Keeping one direction of a positive remainder for a quartic potential in three dimensions

(a) A particle in three dimensions has H = −∇² + V with V = 2r⁴ (ħ²/2m = 1). E₀ is its lowest energy. Compare V with a solvable potential, then improve that bound by the Cauchy–Schwarz inequality.
(b) E₀ is its lowest energy with angular momentum ℓ = 1. The rest is as in (a).
(c) E₀ is its lowest energy with angular momentum ℓ = 3. The rest is as in (a).

Bounds are rounded outwards (lower ones down, upper ones up). Percentages come from the rounded numbers as printed.

(a) The ground state has no node, so work among radial states. Here ∇²ψ = ψ″ + 2ψ′/r, with weight r².

With the harmonic potential V₀ = 25r²/4, H₀ has levels eₙ = (5/2)(4n + 3). It has φ = e^(−5r²/4) at energy e₀ = 15/2 and a gap Δ = 10 above it. The remainder P = V − V₀ + 49/10 is nonnegative,
  V − V₀ + 49/10 = 2r⁴ − 25r²/4 + 49/10 = 2(r² − 25/16)² + 11/640 ≥ 0
and dropping it gives E₀ ≥ 15/2 − 49/10 = 13/5.

Keep instead P ≥ |Pφ⟩⟨Pφ|/⟨P⟩ and H₀ ≥ e₀ + Δ(1 − |φ⟩⟨φ|). Their sum exceeds e₀ by at least the lower eigenvalue δ of a 2 × 2 matrix on the span of φ and Pφ, with trace Δ + ⟨P²⟩/⟨P⟩ and determinant Δ⟨P⟩. Averaging over the normalized φ², ⟨rⁿ⁺²⟩/⟨rⁿ⟩ = (n + 3)/5, so ⟨r²⟩ = 3/5, ⟨r⁴⟩ = 3/5, ⟨r⁶⟩ = 21/25 and ⟨r⁸⟩ = 189/125. Then
  ⟨P⟩ = ⟨2r⁴ − 25r²/4 + 49/10⟩ = 6/5 − 15/4 + 49/10 = 47/20
  ⟨P²⟩ = ⟨4r⁸ − 25r⁶ + 4693r⁴/80 − 245r²/4 + 2401/100⟩ = 756/125 − 21 + 14079/400 − 147/4 + 2401/100 = 15011/2000
  trace = 10 + (15011/2000)/(47/20) = 62011/4700 and determinant = 47/2
so E₀ ≥ 13/5 + δ = 13/5 + 62011/9400 − √((62011/9400)² − 47/2) > 4.722. From above, φ itself gives E₀ ≤ 13/5 + 47/20 = 99/20 = 4.95.

Take ψ = (1 + r²)φ with φ = e^(−3r²/2), so that ψ′/φ = −3r³ − r. Averaging over the normalized φ², ⟨rⁿ⁺²⟩/⟨rⁿ⟩ = (n + 3)/6, so ⟨r²⟩ = 1/2, ⟨r⁴⟩ = 5/12, ⟨r⁶⟩ = 35/72 and ⟨r⁸⟩ = 35/48. Then
  norm = ⟨r⁴ + 2r² + 1⟩ = 5/12 + 1 + 1 = 29/12
  kinetic = ⟨9r⁶ + 6r⁴ + r²⟩ = 35/8 + 5/2 + 1/2 = 59/8
  potential = ⟨2r⁸ + 4r⁶ + 2r⁴⟩ = 35/24 + 35/18 + 5/6 = 305/72
and E₀ ≤ (59/8 + 305/72)/(29/12) = 418/87 < 4.805.

So 4.722 ≤ E₀ ≤ 4.805, a gap of 1.7% of the zero-point energy. Numerically (uncertified) E₀ ≈ 4.7873. On the same scale the lower bounds 2.600 and 4.722 miss it by 46% and 1.4%, and the upper bounds 4.950 and 4.805 by 3.4% and 0.37%. The projection recovers 97% of what dropping P lost.

(b) Writing ψ = rYf(r), with Y a spherical harmonic, makes f a radial function in 5 dimensions, with ∇²f = f″ + 4f′/r and weight r⁴.

With the harmonic potential V₀ = 25r²/4, H₀ has levels eₙ = (5/2)(4n + 5). It has φ = e^(−5r²/4) at energy e₀ = 25/2 and a gap Δ = 10 above it. The remainder P = V − V₀ + 49/10 is nonnegative,
  V − V₀ + 49/10 = 2r⁴ − 25r²/4 + 49/10 = 2(r² − 25/16)² + 11/640 ≥ 0
and dropping it gives E₀ ≥ 25/2 − 49/10 = 38/5.

Averaging over the normalized φ², ⟨rⁿ⁺²⟩/⟨rⁿ⟩ = (n + 5)/5, so ⟨r²⟩ = 1, ⟨r⁴⟩ = 7/5, ⟨r⁶⟩ = 63/25 and ⟨r⁸⟩ = 693/125. Then
  ⟨P⟩ = ⟨2r⁴ − 25r²/4 + 49/10⟩ = 14/5 − 25/4 + 49/10 = 29/20
  ⟨P²⟩ = ⟨4r⁸ − 25r⁶ + 4693r⁴/80 − 245r²/4 + 2401/100⟩ = 2772/125 − 63 + 32851/400 − 245/4 + 2401/100 = 8127/2000
  trace = 10 + (8127/2000)/(29/20) = 37127/2900 and determinant = 29/2
so E₀ ≥ 38/5 + δ = 38/5 + 37127/5800 − √((37127/5800)² − 29/2) > 8.855. From above, φ itself gives E₀ ≤ 38/5 + 29/20 = 181/20 = 9.05.

Take f = (1 + 3r²/5)φ with φ = e^(−3r²/2), so that f′/φ = −9r³/5 − 9r/5. Averaging over the normalized φ², ⟨rⁿ⁺²⟩/⟨rⁿ⟩ = (n + 5)/6, so ⟨r²⟩ = 5/6, ⟨r⁴⟩ = 35/36, ⟨r⁶⟩ = 35/24 and ⟨r⁸⟩ = 385/144. Then
  norm = ⟨9r⁴/25 + 6r²/5 + 1⟩ = 7/20 + 1 + 1 = 47/20
  kinetic = ⟨81r⁶/25 + 162r⁴/25 + 81r²/25⟩ = 189/40 + 63/10 + 27/10 = 549/40
  potential = ⟨18r⁸/25 + 12r⁶/5 + 2r⁴⟩ = 77/40 + 7/2 + 35/18 = 2653/360
and E₀ ≤ (549/40 + 2653/360)/(47/20) = 3797/423 < 8.977.

So 8.855 ≤ E₀ ≤ 8.977, a gap of 1.4% of the height above the bottom of the well. Numerically (uncertified) E₀ ≈ 8.9561. On the same scale the lower bounds 7.600 and 8.855 miss it by 15% and 1.1%, and the upper bounds 9.050 and 8.977 by 1.0% and 0.23%. The projection recovers 93% of what dropping P lost.

(c) Writing ψ = r³Yf(r), with Y a spherical harmonic, makes f a radial function in 9 dimensions, with ∇²f = f″ + 8f′/r and weight r⁸.

With the harmonic potential V₀ = 9r², H₀ has levels eₙ = 3(4n + 9). It has φ = e^(−3r²/2) at energy e₀ = 27 and a gap Δ = 12 above it. The remainder P = V − V₀ + 81/8 is nonnegative,
  V − V₀ + 81/8 = 2r⁴ − 9r² + 81/8 = 2(r² − 9/4)² ≥ 0
and dropping it gives E₀ ≥ 27 − 81/8 = 135/8.

Averaging over the normalized φ², ⟨rⁿ⁺²⟩/⟨rⁿ⟩ = (n + 9)/6, so ⟨r²⟩ = 3/2, ⟨r⁴⟩ = 11/4, ⟨r⁶⟩ = 143/24 and ⟨r⁸⟩ = 715/48. Then
  ⟨P⟩ = ⟨2r⁴ − 9r² + 81/8⟩ = 11/2 − 27/2 + 81/8 = 17/8
  ⟨P²⟩ = ⟨4r⁸ − 36r⁶ + 243r⁴/2 − 729r²/4 + 6561/64⟩ = 715/12 − 429/2 + 2673/8 − 2187/8 + 6561/64 = 1603/192
  trace = 12 + (1603/192)/(17/8) = 6499/408 and determinant = 51/2
so E₀ ≥ 135/8 + δ = 135/8 + 6499/816 − √((6499/816)² − 51/2) > 18.680. From above, φ itself gives E₀ ≤ 135/8 + 17/8 = 19.

Take f = (1 + r²)φ with φ = e^(−7r²/4), so that f′/φ = −7r³/2 − 3r/2. Averaging over the normalized φ², ⟨rⁿ⁺²⟩/⟨rⁿ⟩ = (n + 9)/7, so ⟨r²⟩ = 9/7, ⟨r⁴⟩ = 99/49, ⟨r⁶⟩ = 1287/343 and ⟨r⁸⟩ = 19305/2401. Then
  norm = ⟨r⁴ + 2r² + 1⟩ = 99/49 + 18/7 + 1 = 274/49
  kinetic = ⟨49r⁶/4 + 21r⁴/2 + 9r²/4⟩ = 1287/28 + 297/14 + 81/28 = 981/14
  potential = ⟨2r⁸ + 4r⁶ + 2r⁴⟩ = 38610/2401 + 5148/343 + 198/49 = 84348/2401
and E₀ ≤ (981/14 + 84348/2401)/(274/49) < 18.814.

So 18.680 ≤ E₀ ≤ 18.814, a gap of 0.71% of the height above the bottom of the well. Numerically (uncertified) E₀ ≈ 18.8023. On the same scale the lower bounds 16.875 and 18.680 miss it by 10% and 0.65%, and the upper bounds 19.000 and 18.814 by 1.1% and 0.062%. The projection recovers 94% of what dropping P lost.